Concavity in a coupling for two electrons on a strip of three triangles

The bonds ⟨ij⟩ are 1–2, 1–3, 2–3, 2–4, 3–4, 3–5, 4–5. An up and a down electron hop with amplitude −t, and have energy U on the same site and V on bonded sites. Bound the lowest eigenvalue E(U) over the whole range given, and at its midpoint the ground-state mean O of dH/dU, which is the projector on sharing a site.
  (a) t = 1 on 2–4, 2 on 1–2, 4–5 and 3 elsewhere; V = −4; −7 ≤ U ≤ −1
  (b) t = 2; V = 3; −5 ≤ U ≤ 1
  (c) t = 2; V = −1; −7 ≤ U ≤ −1

Bounds are rounded outwards (lower ones down, upper ones up). Percentages come from the rounded numbers as printed.

(a) Let ψ depend on the particles' sites, in the order named. No off-diagonal element is positive, so by Perron–Frobenius some ground state is nonnegative and has every symmetry. Up to the site permutation (1 5)(2 4), and exchanging the electrons, the amplitudes (with their weights) are ψ₁ on [1,1] (2), ψ₂ on [1,2] (4), ψ₃ on [1,3] (4), ψ₄ on [1,4] (4), ψ₅ on [1,5] (2), ψ₆ on [2,2] (2), ψ₇ on [2,3] (4), ψ₈ on [2,4] (2), ψ₉ on [3,3] (1). The weight w counts the configurations that share an amplitude. H is symmetric for the squared norm Σ wψ², and ⟨H⟩ = Σ wψ(Hψ)/Σ wψ². On the amplitudes, H acts as
  (Hψ)₁ = Uψ₁ − 4ψ₂ − 6ψ₃
  (Hψ)₂ = −2ψ₁ − 4ψ₂ − 3ψ₃ − ψ₄ − 2ψ₆ − 3ψ₇
  (Hψ)₃ = −3ψ₁ − 3ψ₂ − 4ψ₃ − 3ψ₄ − 3ψ₅ − 2ψ₇ − 3ψ₉
  (Hψ)₄ = −ψ₂ − 3ψ₃ − 2ψ₅ − 3ψ₇ − 2ψ₈
  (Hψ)₅ = −6ψ₃ − 4ψ₄
  (Hψ)₆ = −4ψ₂ + Uψ₆ − 6ψ₇ − 2ψ₈
  (Hψ)₇ = −3ψ₂ − 2ψ₃ − 3ψ₄ − 3ψ₆ − 5ψ₇ − 3ψ₈ − 3ψ₉
  (Hψ)₈ = −4ψ₄ − 2ψ₆ − 6ψ₇ − 4ψ₈
  (Hψ)₉ = −12ψ₃ − 12ψ₇ + Uψ₉

For any positive ψ, the lowest level is a weighted average of the entry-by-entry ratios Hψ/ψ, as the overlap of ψ with that nonnegative ground state shows. So the least ratio is a lower bound (Barta). Barta's bound at the two ends:
  at U = −7, ψ = (19, 18, 27, 13, 11, 24, 31, 19, 56) gives Hψ = (−367, −345, −521, −252, −214, −464, −599, −362, −1088) and E ≥ −214/11 ≥ −19.46
  at U = −1, ψ = (19, 25, 36, 20, 17, 25, 42, 28, 56) gives Hψ = (−335, −442, −639, −349, −296, −433, −744, −494, −992) and E ≥ −71/4 = −17.75
A minimum of linear functions is concave, so in between E lies above the chord through these bounds: E ≥ −17.465 + 0.285U.

The trial state (5, 5, 8, 4, 3, 6, 9, 6, 14) gives
  E ≤ [−680 − 1940 − 4576 − 1184 − 384 − 1032 − 5976 − 1272 − 2856 + (50 + 72 + 196)U]/(50 + 100 + 256 + 64 + 18 + 72 + 324 + 72 + 196) = (−19900 + 318U)/1152,
so −18.605 ≤ E(−4) ≤ −18.37. The midpoint's ground state is a trial state at both ends, so E(midpoint ± s) ≤ E(midpoint) ± sO. Thus (−17.75 + 18.37)/3 ≤ O ≤ (−18.37 + 19.46)/3, or 0.206 ≤ O ≤ 0.364. Numerically (uncertified) E(−4) ≈ −18.397 and O ≈ 0.273, so the range is 58% of |O|.

(b) Now
  (Hψ)₁ = Uψ₁ − 4ψ₂ − 4ψ₃
  (Hψ)₂ = −2ψ₁ + 3ψ₂ − 2ψ₃ − 2ψ₄ − 2ψ₆ − 2ψ₇
  (Hψ)₃ = −2ψ₁ − 2ψ₂ + 3ψ₃ − 2ψ₄ − 2ψ₅ − 2ψ₇ − 2ψ₉
  (Hψ)₄ = −2ψ₂ − 2ψ₃ − 2ψ₅ − 2ψ₇ − 2ψ₈
  (Hψ)₅ = −4ψ₃ − 4ψ₄
  (Hψ)₆ = −4ψ₂ + Uψ₆ − 4ψ₇ − 4ψ₈
  (Hψ)₇ = −2ψ₂ − 2ψ₃ − 2ψ₄ − 2ψ₆ + ψ₇ − 2ψ₈ − 2ψ₉
  (Hψ)₈ = −4ψ₄ − 4ψ₆ − 4ψ₇ + 3ψ₈
  (Hψ)₉ = −8ψ₃ − 8ψ₇ + Uψ₉

Barta's bound at the two ends:
  at U = −5, ψ = (21, 16, 19, 16, 12, 36, 25, 21, 51) gives Hψ = (−245, −186, −225, −186, −140, −428, −293, −245, −607) and E ≥ −607/51 ≥ −11.91
  at U = 1, ψ = (23, 27, 33, 34, 28, 39, 42, 36, 56) gives Hψ = (−217, −261, −321, −332, −268, −381, −408, −352, −544) and E ≥ −88/9 ≥ −9.78
The chord gives E ≥ −10.135 + 0.355U.

The trial state (6, 6, 7, 7, 5, 11, 9, 8, 15) gives
  E ≤ [−624 − 1488 − 2100 − 1960 − 560 − 2024 − 3564 − 1344 − 1920 + (72 + 242 + 225)U]/(72 + 144 + 196 + 196 + 50 + 242 + 324 + 128 + 225) = (−15584 + 539U)/1577,
so −10.845 ≤ E(−2) ≤ −10.56. The ends then give (−9.78 + 10.56)/3 ≤ O ≤ (−10.56 + 11.91)/3, or 0.260 ≤ O ≤ 0.450. Numerically E(−2) ≈ −10.574 and O ≈ 0.340, so the range is 56% of |O|.

(c) Now
  (Hψ)₁ = Uψ₁ − 4ψ₂ − 4ψ₃
  (Hψ)₂ = −2ψ₁ − ψ₂ − 2ψ₃ − 2ψ₄ − 2ψ₆ − 2ψ₇
  (Hψ)₃ = −2ψ₁ − 2ψ₂ − ψ₃ − 2ψ₄ − 2ψ₅ − 2ψ₇ − 2ψ₉
  (Hψ)₄ = −2ψ₂ − 2ψ₃ − 2ψ₅ − 2ψ₇ − 2ψ₈
  (Hψ)₅ = −4ψ₃ − 4ψ₄
  (Hψ)₆ = −4ψ₂ + Uψ₆ − 4ψ₇ − 4ψ₈
  (Hψ)₇ = −2ψ₂ − 2ψ₃ − 2ψ₄ − 2ψ₆ − 3ψ₇ − 2ψ₈ − 2ψ₉
  (Hψ)₈ = −4ψ₄ − 4ψ₆ − 4ψ₇ − ψ₈
  (Hψ)₉ = −8ψ₃ − 8ψ₇ + Uψ₉

Barta's bound at the two ends:
  at U = −7, ψ = (20, 17, 20, 13, 9, 35, 27, 22, 50) gives Hψ = (−288, −247, −292, −190, −132, −509, −395, −322, −726) and E ≥ −44/3 ≥ −14.67
  at U = −1, ψ = (21, 28, 33, 26, 19, 38, 45, 38, 54) gives Hψ = (−265, −354, −419, −326, −236, −482, −569, −474, −678) and E ≥ −419/33 ≥ −12.70
The chord gives E ≥ −12.374 + 0.328U, with its left end kept and its slope rounded down.

The trial state (6, 6, 7, 5, 4, 10, 10, 8, 14) gives
  E ≤ [−624 − 1968 − 2716 − 1400 − 384 − 1920 − 5200 − 1728 − 1904 + (72 + 200 + 196)U]/(72 + 144 + 196 + 100 + 32 + 200 + 400 + 128 + 196) = (−17844 + 468U)/1468,
so −13.686 ≤ E(−4) ≤ −13.43. The ends then give (−12.7 + 13.43)/3 ≤ O ≤ (−13.43 + 14.67)/3, or 0.243 ≤ O ≤ 0.414. Numerically E(−4) ≈ −13.443 and O ≈ 0.322, so the range is 53% of |O|.